Two-dimensional H in a harmonic wire, odd in x: a lower bound from the local energy, built term by term

An electron moves in the xz plane at distance r from a charge 1 fixed at the origin, and at distance ρ from the z axis. A harmonic trap centred on the origin has frequency 0 along z and 3 across. E is the lowest level that is odd in x. In atomic units
  H = −∇²/2 + V, with V = 9ρ²/2 − 1/r.
A large variational calculation gives E ≈ 3.39994 (computed), and the continuum for this symmetry starts at 4.5. The task is to prove a lower bound without a basis set.

The configurations are 0 ≤ ρ ≤ r. The lowest state is unique and has no nodes beyond those that its symmetry forces, so it is χ times a function of r and ρ², where χ = x. As ∇²χ = 0, ∇²(χf) = χΔf, where Δf = ∇²f + 2∇χ·∇f/χ. Then, off the axis,
  |∇r|² = 1, |∇ρ|² = 1, ∇r·∇ρ = ρ/r, Δr = 3/r, Δρ = 2/ρ.

The local energy of φ = χ exp(−S) is
  W = Hφ/φ = V + ΔS/2 − |∇S|²/2.
For any state ψ of this form, integration by parts gives ⟨ψ|H − W|ψ⟩ = ∫|∇ψ − ψ∇φ/φ|²/2 ≥ 0, so E ≥ inf W (Barta's inequality). Here S must be finite inside the region. It may have cusps, but no kink across a line, which would add a delta function to W. W is concave in the coefficients of S, so optimizing them is a convex problem with one constraint for each configuration, and only a few constraints are active. Adding a multiple of f to S changes W at the rate Δf/2 − ∇S·∇f. It can raise the best bound by at most its coefficient times the sum of these rates, weighted by the active constraints' Lagrange multipliers. Limits are for ε → 0⁺. Where W diverges, the constraint is that its leading coefficient is not negative, and the rates are those of that coefficient. The rates use the printed coefficients. Multipliers and optimized values are only computed. The multipliers add up to 1, apart from those where W diverges, and negligible ones are left out. “Proved” means that W ≥ the bound, with its denominators cleared, was verified rigorously for all configurations by Bernstein subdivision. Proved bounds are rounded down, and the gaps and their percentages come from the bounds and E as printed.

Start with S = αr, for which
  W = (3α − 2)/(2r) − α²/2 + 9ρ²/2.
With α = 0.7, E ≥ −0.3 is proved, which leaves a gap of 3.7 to the computed E.
At the optimum, the active constraints are:
  (1) r = 1/ε, ρ = 0 (far away, along the axis): W → −α²/2, multiplier 0.56
  (2) r = 1, ρ = 0 (along the axis): W = −α²/2 + 3α/2 − 1, multiplier 0.44
Constraint (2) lies on ρ = 0, where
  W = (3α − 2)/(2r) − α²/2.

Each new term comes from a scan of simple ones, with constants sized from the variational wave function. Every candidate in turn is added, with all the coefficients roughly optimized, and one is picked by how much of the gap it closes, with a penalty for a long Δf. The other candidates shown are sampled afterwards, favouring those that gain, but leaving out any that beat it or nearly tie. Pairs of the candidates shown are tried too, though some may be skipped. A pair is kept only if it looks clearly better than those tried that include the term picked and have no tiny coefficient. The search also tries dropping a term that it added earlier, or changing any constant in it. These tries are reported only when they are adopted.

Round 1. About 50 candidates are tried for a term βf, including these:
  f = r/(0.2 + ρ²), Δf = 3/(r(0.2 + ρ²)) − 6r/(0.2 + ρ²)² − 4ρ²/(r(0.2 + ρ²)²) + 8rρ²/(0.2 + ρ²)³. It makes ε²W → −625β²/648 at r = 1/ε + 1, ρ = 1, so β = 0.
  f = ρ⁴/(3 + r)⁴, Δf = 20ρ²/(3 + r)⁴ − 44ρ⁴/(r(3 + r)⁵) + 20ρ⁴/(3 + r)⁶.
  f = r²ρ²/(0.3 + r²), Δf = 6r²/(0.3 + r²) + 16ρ²/(0.3 + r²) − 24r²ρ²/(0.3 + r²)² + 8r⁴ρ²/(0.3 + r²)³.
  f = rρ²/(0.3 + r), Δf = 6r/(0.3 + r) + 7ρ²/(r(0.3 + r)) − 9ρ²/(0.3 + r)² + 2rρ²/(0.3 + r)³.
With all the coefficients optimized again:
  f | rates at (1), (2) | weighted sum | best β | bound
  ρ⁴/(3 + r)⁴ | 0, 0 | 0 | no gain (meaning under about 1% of what is left to gain)
  r²ρ²/(0.3 + r²) | 3, 2.3 | 2.7 | 1.2 | 2.7
  rρ²/(0.3 + r) | 3, 2.3 | 2.7 | 1.4 | 3.1
Keep rρ²/(0.3 + r), so that S = αr + βrρ²/(0.3 + r).
With β = 1.35 and α = 1.07, E ≥ 3.11 is proved, which leaves a gap of 0.29.
At the optimum, the active constraints are:
  (1) r = 0.7, ρ = 0 (along the axis): W = −0.5α² + 15α/7 + 2.1β − 10/7, multiplier 0.7
  (2) r = 1.15, ρ = 1.15 (perpendicular to the axis): multiplier 0.3
Constraint (2) lies on r = ρ, where
  W = (3α − 2)/(2ρ) + 9ρ²/2 + 13βρ/(2(0.3 + ρ)) − 9βρ²/(2(0.3 + ρ)²) + βρ³/(0.3 + ρ)³ − (α + 3βρ²/(0.3 + ρ) − βρ³/(0.3 + ρ)²)²/2.

Round 2. About 45 candidates are tried for a term γf, including these:
  f = ρ², Δf = 6.
  f = ρ⁶/r⁵, Δf = 42ρ⁴/r⁵ − 45ρ⁶/r⁷.
  f = ρ²/(r(0.3 + r)), Δf = 6/(r(0.3 + r)) − 5ρ²/(r³(0.3 + r)) − 5ρ²/(r²(0.3 + r)²) + 2ρ²/(r(0.3 + r)³).
  f = ρ⁴/(3 + r)⁴.
  f = ln(0.3 + r), Δf = 3/(r(0.3 + r)) − 1/(0.3 + r)².
  f = ρ⁴/(r³(3 + r)), Δf = 20ρ²/(r³(3 + r)) − 21ρ⁴/(r⁵(3 + r)) − 5ρ⁴/(r⁴(3 + r)²) + 2ρ⁴/(r³(3 + r)³).
  f = r²ρ²/(0.3 + r²).
With all the coefficients optimized again:
  f | rates at (1), (2) | weighted sum | best γ | bound
  ρ² | 3, −5.7 | 0.39 | 0.49 | 3.227
  ρ⁶/r⁵ | 0, −5.1 | −1.5 | −0.052 | 3.191
  ρ²/(r(0.3 + r)) | 4.3, −1.1 | 2.7 | 0.069 | 3.283
  ρ⁴/(3 + r)⁴ | 0, −0.035 | −0.011 | −16 | 3.233
  ln(0.3 + r) | 0.57, −2.0 | −0.20 | −0.17 | 3.154
  ρ⁴/(r³(3 + r)) | 0, −0.89 | −0.27 | −0.14 | 3.157
  r²ρ²/(0.3 + r²) | 1.9, −5.3 | −0.26 | −0.49 | 3.248
Keep ρ²/(r(0.3 + r)), so that S = αr + βrρ²/(0.3 + r) + γρ²/(r(0.3 + r)).
With γ = 0.07, β = 1.4 and α = 0.86, E ≥ 3.281 is proved, which leaves a gap of 0.12.
At the optimum, the active constraints are:
  (1) r = 0.84, ρ = 0.84 (perpendicular to the axis): multiplier 0.62
  (2) r = 0.71, ρ = 0 (along the axis): W = −α²/2 + 150α/71 + 213β/101 + 30000γ/7171 − 100/71, multiplier 0.3
  (3) r = 0.3, ρ = 0.3 (perpendicular to the axis): multiplier 0.08

Round 3. About 45 candidates are tried for a term δf, including these:
  f = rρ²/(3 + r), Δf = 6r/(3 + r) + 7ρ²/(r(3 + r)) − 9ρ²/(3 + r)² + 2rρ²/(3 + r)³.
  f = ρ²/(3 + r²), Δf = 6/(3 + r²) − 16ρ²/(3 + r²)² + 8r²ρ²/(3 + r²)³.
  f = rρ²/(1 + r), Δf = 6r/(1 + r) + 7ρ²/(r(1 + r)) − 9ρ²/(1 + r)² + 2rρ²/(1 + r)³.
  f = ρ⁴/(1 + r)³, Δf = 20ρ²/(1 + r)³ − 33ρ⁴/(r(1 + r)⁴) + 12ρ⁴/(1 + r)⁵.
  f = r²ρ²/(3 + r²), Δf = 6r²/(3 + r²) + 16ρ²/(3 + r²) − 24r²ρ²/(3 + r²)² + 8r⁴ρ²/(3 + r²)³.
With all the coefficients optimized again:
  f | rates at (1), (2), (3) | weighted sum | best δ | bound
  rρ²/(3 + r) | −0.23, 0.57, 0.44 | 0.064 | 0.18 | 3.289
  ρ²/(3 + r²) | −0.60, 0.86, 0.62 | −0.064 | −0.15 | 3.289
  rρ²/(1 + r) | −0.643, 1.25, 0.996 | 0.056 | 0.18 | 3.288
  ρ⁴/(1 + r)³ | −0.29, 0, 0.21 | −0.16 | −0.39 | 3.314
  r²ρ²/(3 + r²) | 0.045, 0.43, 0.26 | 0.18 | 0.062 | 3.290
Keep ρ⁴/(1 + r)³, so that S = αr + βrρ²/(0.3 + r) + γρ²/(r(0.3 + r)) + δρ⁴/(1 + r)³.
With δ = −0.4, γ = 0.05, β = 1.5 and α = 0.84, E ≥ 3.313 is proved, which leaves a gap of 0.087.
At the optimum, the active constraints are:
  (1) r = 0.66, ρ = 0.5 (at 49° to the axis): multiplier 0.79
  (2) r = 1.1, ρ = 1.1 (perpendicular to the axis): multiplier 0.21
  (3) r = 1/ε, ρ = 1/ε (far away, perpendicular to the axis): ε²W → 9/2 − 2β², multiplier 0.0029

Round 4. About 45 candidates are tried for a term ηf, including these:
  f = ρ²/(1 + r²), Δf = 6/(1 + r²) − 16ρ²/(1 + r²)² + 8r²ρ²/(1 + r²)³.
  f = r²/(3 + r), Δf = 8/(3 + r) − 7r/(3 + r)² + 2r²/(3 + r)³.
  f = r²ρ²/(1 + r²), Δf = 6r²/(1 + r²) + 16ρ²/(1 + r²) − 24r²ρ²/(1 + r²)² + 8r⁴ρ²/(1 + r²)³.
  f = ρ⁴/(1 + r²), Δf = 20ρ²/(1 + r²) − 24ρ⁴/(1 + r²)² + 8r²ρ⁴/(1 + r²)³.
  f = ρ²/(r(3 + r)), Δf = 6/(r(3 + r)) − 5ρ²/(r³(3 + r)) − 5ρ²/(r²(3 + r)²) + 2ρ²/(r(3 + r)³).
With all the coefficients optimized again:
  f | rates at (1), (2), (3) | weighted sum | best η | bound
  ρ²/(1 + r²) | 0.31, −1.7, 0 | −0.11 | −0.080 | 3.319
  r²/(3 + r) | 0.36, −0.90, 0 | 0.095 | 0.52 | 3.353
  r²ρ²/(1 + r²) | 0.921, −3.18, −6 | 0.042 | 0.11 | 3.319
  ρ⁴/(1 + r²) | 0.87, −3.7, −6 | −0.11 | no gain
  ρ²/(r(3 + r)) | 0.14, −0.66, 0 | −0.028 | −0.28 | 3.319
Keep r²/(3 + r), so that S = αr + βrρ²/(0.3 + r) + γρ²/(r(0.3 + r)) + δρ⁴/(1 + r)³ + ηr²/(3 + r).
With η = 0.5, δ = −0.3, γ = 0.045, β = 1.399 and α = 0.768, E ≥ 3.351 is proved, which leaves a gap of 0.049.
At the optimum, the active constraints are:
  (1) r = 0.86, ρ = 0.56 (at 41° to the axis): multiplier 0.734
  (2) r = 1.1, ρ = 1.1 (perpendicular to the axis): multiplier 0.18
  (3) r = 0.16, ρ = 0.16 (perpendicular to the axis): multiplier 0.05
  (4) r = 0.62, ρ = 0.23 (at 22° to the axis): multiplier 0.03
  (5) r = 30, ρ = 0 (along the axis): multiplier 0.006

Round 5. About 35 candidates are tried for a term ζf, including these:
  f = ρ⁴/r², Δf = 20ρ²/r² − 16ρ⁴/r⁴.
  f = ln(0.5 + r² − ρ²), Δf = 2/(0.5 + r² − ρ²) − 4r²/(0.5 + r² − ρ²)² + 4ρ²/(0.5 + r² − ρ²)².
  f = r²ρ²/(0.3 + r²).
  f = r²/(1 + r²), Δf = 8/(1 + r²)³.
With all the coefficients optimized again:
  f | rates at (1), (2), (3), (4), (5) | weighted sum | best ζ | bound
  ρ⁴/r² | 1.6, −5.9, 1.7, 1.1, 0 | 0.23 | 0.020 | 3.355
  ln(0.5 + r² − ρ²) | −1.0, 2, 2, −0.97, −0.085 | −0.30 | −0.024 | 3.357
  r²ρ²/(0.3 + r²) | 0.83, −4.4, 0.74, 1.6, 3.0 | −0.080 | −0.29 | 3.365
  r²/(1 + r²) | −0.27, −1.2, 3.4, 0.79, −0.000093 | −0.22 | −0.094 | 3.364
Keep r²ρ²/(0.3 + r²), so that S = αr + βrρ²/(0.3 + r) + γρ²/(r(0.3 + r)) + δρ⁴/(1 + r)³ + ηr²/(3 + r) + ζr²ρ²/(0.3 + r²).
With ζ = −0.3, η = 0.6, δ = −0.23, γ = 0.025, β = 1.7167 and α = 0.721, E ≥ 3.364 is proved, which leaves a gap of 0.036.

In all, S = 0.721r + 1.7167rρ²/(0.3 + r) + 0.025ρ²/(r(0.3 + r)) − 0.23ρ⁴/(1 + r)³ + 0.6r²/(3 + r) − 0.3r²ρ²/(0.3 + r²)
gives E ≥ 3.364. The gap is 0.97% of the first one, and 3.3% of the binding energy. Optimized, all the terms give 3.365, and leaving out one that was added earlier would give:
  without rρ²/(0.3 + r): 3.216
  without ρ²/(r(0.3 + r)): 3.331
  without ρ⁴/(1 + r)³: 3.334
  without r²/(3 + r): 3.318